Rydberg blockade on a ring of 35, at detuning Δ = 2

35 atoms are numbered around a ring, and atoms up to three places apart are blockaded. No such pair may be doubly excited. In units of half the Rabi frequency, H = −Σ σˣᵢ − Δk on the allowed configurations, where k counts excited atoms and Δ = 2. Bound the lowest energy E₀.

Bounds, including those on Hψ/ψ, ⟨k⟩ and the cliques' levels, are rounded outwards (lower ones down, upper ones up). Widths come from the printed bounds.

Keeping the blockade only inside the cliques {1,33,34,35}, {2,3,4,5}, {6,7,8,9}, {10,11,12}, {13,14,15,16}, {17,18,19,20}, {21,22,23,24}, {25,26,27,28}, {29,30,31,32} enlarges the space, which can only lower the energy. Each clique is then a superatom whose drive grows as √size, with lowest level −(2 + √(4 + 4×4))/2 > −3.237 and −(2 + √(4 + 4×3))/2 = −3, so E₀ ≥ −8×3.237 − 3 = −28.896.

Off-diagonal elements are ≤ 0, so E₀ ≥ min Hψ/ψ for any ψ > 0 (Barta). The N(k) configurations with k excitations leave at most F(k) atoms free to be excited. Take ψ = 0.76ᵏ. Then Hψ/ψ (last column) is lowest for an excited set that leaves the most free:
k | N | such a set | its free atoms | F | −k/0.76 − 2k − 0.76F ≥
0 | 1 | {} | {1…35} | 35 | −26.6
1 | 35 | {1} | {5…32} | 28 | −24.6
2 | 490 | {1,5} | {9…32} | 24 | −24.88
3 | 3500 | {1,5,9} | {13…32} | 20 | −25.15
4 | 13,475 | {1,5,9,13} | {17…32} | 16 | −25.43
5 | 27,132 | {1,5,9,13,17} | {21…32} | 12 | −25.7
6 | 25,480 | {1,5,9,13,17,21} | {25…32} | 8 | −25.98
7 | 8580 | {1,5,9,13,17,21,25} | {29,30,31,32} | 4 | −26.26
8 | 525 | {1,5,9,13,17,21,25,29} | {} | 0 | −26.53
So this ψ gives E₀ ≥ −26.60. From above, ψ = 0.8ᵏ weights the rows by N×0.64ᵏ ≈ 1, 22.4, 201, 918, 2261, 2913, 1751, 377, 14.8. The unrounded weights give ⟨k⟩ ≥ 4.734, so E₀ ≤ −(2 + 2/0.8)⟨k⟩ ≤ −21.30.

Now let ψ be any function of k. Barta gives E₀ ≥ −25.89 if every ratio r(k) = ψ(k+1)/ψ(k) has F(k)r(k) ≤ 25.89 − 2k − k/r(k−1). Rounding each down:
  r(0) = 25.89/35 → 0.7397
  r(1) = (25.89 − 2 − 1/0.7397)/28 → 0.8049
  r(2) = (25.89 − 4 − 2/0.8049)/24 → 0.8085
  r(3) = (25.89 − 6 − 3/0.8085)/20 → 0.8089
  r(4) = (25.89 − 8 − 4/0.8089)/16 → 0.809
  r(5) = (25.89 − 10 − 5/0.809)/12 → 0.8091
  r(6) = (25.89 − 12 − 6/0.8091)/8 → 0.8092
  r(7) = (25.89 − 14 − 7/0.8092)/4 → 0.8098
and finally 25.89 − 16 − 8/0.8098 ≈ 0.011 ≥ 0. This is a tridiagonal eigenproblem with squared off-diagonals (k+1)F(k) = 35, 56, 72, 80, 80, 72, 56, 32. Rayleigh's upper bound replaces F(k) by its mean (k+1)N(k+1)/N(k), giving 35, 2²×490/35 ≈ 56.0, 3²×3500/490 ≈ 64.3, 4²×13475/3500 ≈ 61.6, 5²×27132/13475 ≈ 50.3, 6²×25480/27132 ≈ 33.8, 7²×8580/25480 ≈ 16.5, 8²×525/8580 ≈ 3.92.

Barta's and Rayleigh's bounds, each optimized separately, with parameters counted after symmetry and widths relative to the 5.9895 that driving provably gains below −16:
  ψ(k), from the two tridiagonal eigenvalues (8 parameters): [−25.8887, −21.3946], 75%
  × a factor per free atom (9 parameters, 0.4 s): [−23.3126, −21.8035], 25%
  × pair factors at distance 2 in the blockade graph (11 parameters, 0.4 s): [−22.5650, −21.8762], 12%
  eigenvector (all 79,218 configurations, 0.5 s): [−21.9896, −21.9895]

Elsewhere ψ(k) gives [−6.81, −6.61] at Δ = −4, [−16.01, −13.83] at Δ = 0 and [−161.59, −160.19] at Δ = 20. For large Δ the ends approach −8Δ − 32/Δ and −8Δ − 3.92/Δ.